Nine quantum particles joined as a tree with six leaves: bounds from springs

Nine distinguishable particles of mass 1, except that number 9 has mass 10, move in the two-dimensional continuum at zero total momentum. They are bonded along 12, 13, 14, 15, 26, 67, 68, 69, and H = Σpᵢ²/2mᵢ + Σ_bonds v(r), with ħ = 1. Bound the ground-state energy E for v = ln r and v = r.

Bounds are rounded outwards (lower ones down, upper ones up), and the constants in their formulas in the safe direction. Percentages come from the printed numbers.

If the kinetic energy is at least Σap², with each p conjugate to its bond, then E is at least the sum of the lowest levels e(a) of ap² + v. The naive split divides each particle's 1/2m equally among its bonds. Any springs kr²/2 on the bonds give a split that wastes nothing: if their ground state has ⟨r²⟩ = D on a bond, then a = kD²/2 and p = Σₗ⟨rₗ·r⟩pₗ/⟨r²⟩ (optimized Hall–Post). In the tables D, a and e are rounded down in turn, and sums count each bond of a row. For k = 1 the normal modes' z = ω² solve (z − 1)³(10z⁵ − 121z⁴ + 471z³ − 628z² + 232z − 18) = 0, and are 0.105, 0.419, 1, 1, 1, 1.67, 4.67, 5.24, so Σω = ΣD ≈ 9.71.
bonds | naive a | D | a
12 | 1/8 + 1/4 = 3/8 | 1.20198 | 0.72237
13, 14, 15 | 1/8 + 1/2 = 5/8 | 1.30476 | 0.85119
26 | 1/4 + 1/8 = 3/8 | 1.18712 | 0.70462
67, 68 | 1/8 + 1/2 = 5/8 | 1.29663 | 0.84062
69 | 1/8 + 1/20 = 7/40 | 0.81624 | 0.33312

For v = ln r, scaling gives e(a) ≥ 0.526508 + (ln a)/2. The best springs obey k ∝ 1/D, solved by iteration (0.1 s) and rounded.
bond | naive e | e at k = 1 | tuned k | D | a | e
12 | 0.0360 | 0.3638 | 0.53 | 1.6542 | 0.7251 | 0.3657
13 (×3) | 0.2915 | 0.4459 | 0.45 | 1.9395 | 0.8463 | 0.4430
26 | 0.0360 | 0.3514 | 0.56 | 1.5681 | 0.6885 | 0.3398
67 (×2) | 0.2915 | 0.4397 | 0.47 | 1.8564 | 0.8098 | 0.4210
69 | −0.3450 | −0.0232 | 1 | 0.8744 | 0.3822 | 0.0456
Summing over bonds gives E ≥ 1.1845 (naive), 2.9091 (k = 1) and 2.9221 (tuned k). Parabolas α + 1.31 kr²/2 that touch v lie above it, so envelope theory gives Σα + Σω ≤ −2.5199 + 6.9929 × √1.31, and E ≤ 5.4839. A Gaussian with variances sD has ⟨H⟩ ≤ 1.7483/s + 4 ln s + 2.4857, so E ≤ 3.1751 at s = 0.437. Write it as exp(−ρ²/4s). Any function of this hyperradius ρ sees at most −0.43708∇² + 8 ln ρ − 8.3494 in 16 dimensions, the operator that reproduces those terms, so E ≤ 3.1339. On a tree, a product of two-body ground states has no cross terms, so E ≤ 7 e(1) + e(11/20) ≤ 3.9132, as e(1) ≤ 0.526509.
Thus 2.9221 ≤ E ≤ 3.1339. Relative to ⟨T⟩ = 4, the three splits fall short by 49%, 5.6% and 5.3%, and the envelope misses by 59%. Tuning the springs closes 6% of the gap left at k = 1.

For v = r, scaling gives e(a) ≥ 1.73721 a^(1/3). The best springs obey k ∝ 1/√D, solved by iteration (0.1 s) and rounded.
bond | naive e | e at k = 1 | tuned k | D | a | e
12 | 1.252 | 1.55873 | 0.79 | 1.35330 | 0.72341 | 1.55948
13 (×3) | 1.485 | 1.64637 | 0.75 | 1.50532 | 0.84974 | 1.64543
26 | 1.252 | 1.54586 | 0.8 | 1.32150 | 0.69854 | 1.54140
67 (×2) | 1.485 | 1.63952 | 0.75 | 1.48766 | 0.82992 | 1.63254
69 | 0.971 | 1.20425 | 1 | 0.83882 | 0.35180 | 1.22635
Summing over bonds gives E ≥ 10.900 (naive), 12.52699 (k = 1) and 12.52860 (tuned k). Parabolas α + 1.12 kr²/2 that touch v lie above it, so envelope theory gives Σα + Σω ≤ 4.546 + 8.584 × √1.12, and E ≤ 13.631. A Gaussian with variances sD has ⟨H⟩ ≤ 2.14591/s + 11.7172 √s, so E ≤ 12.576 at s = 0.512. Functions of its hyperradius see at most −0.536478∇² + 2.97540 ρ in 16 dimensions, so E ≤ 12.567. On a tree, a product of two-body ground states has no cross terms, so E ≤ 7 e(1) + e(11/20) ≤ 13.584, as e(1) ≤ 1.73722.
Thus 12.52860 ≤ E ≤ 12.567. Relative to the best upper bound, the three splits fall short by 13%, 0.32% and 0.31%, and the envelope misses by 8.5%. Tuning the springs closes 4% of the gap left at k = 1.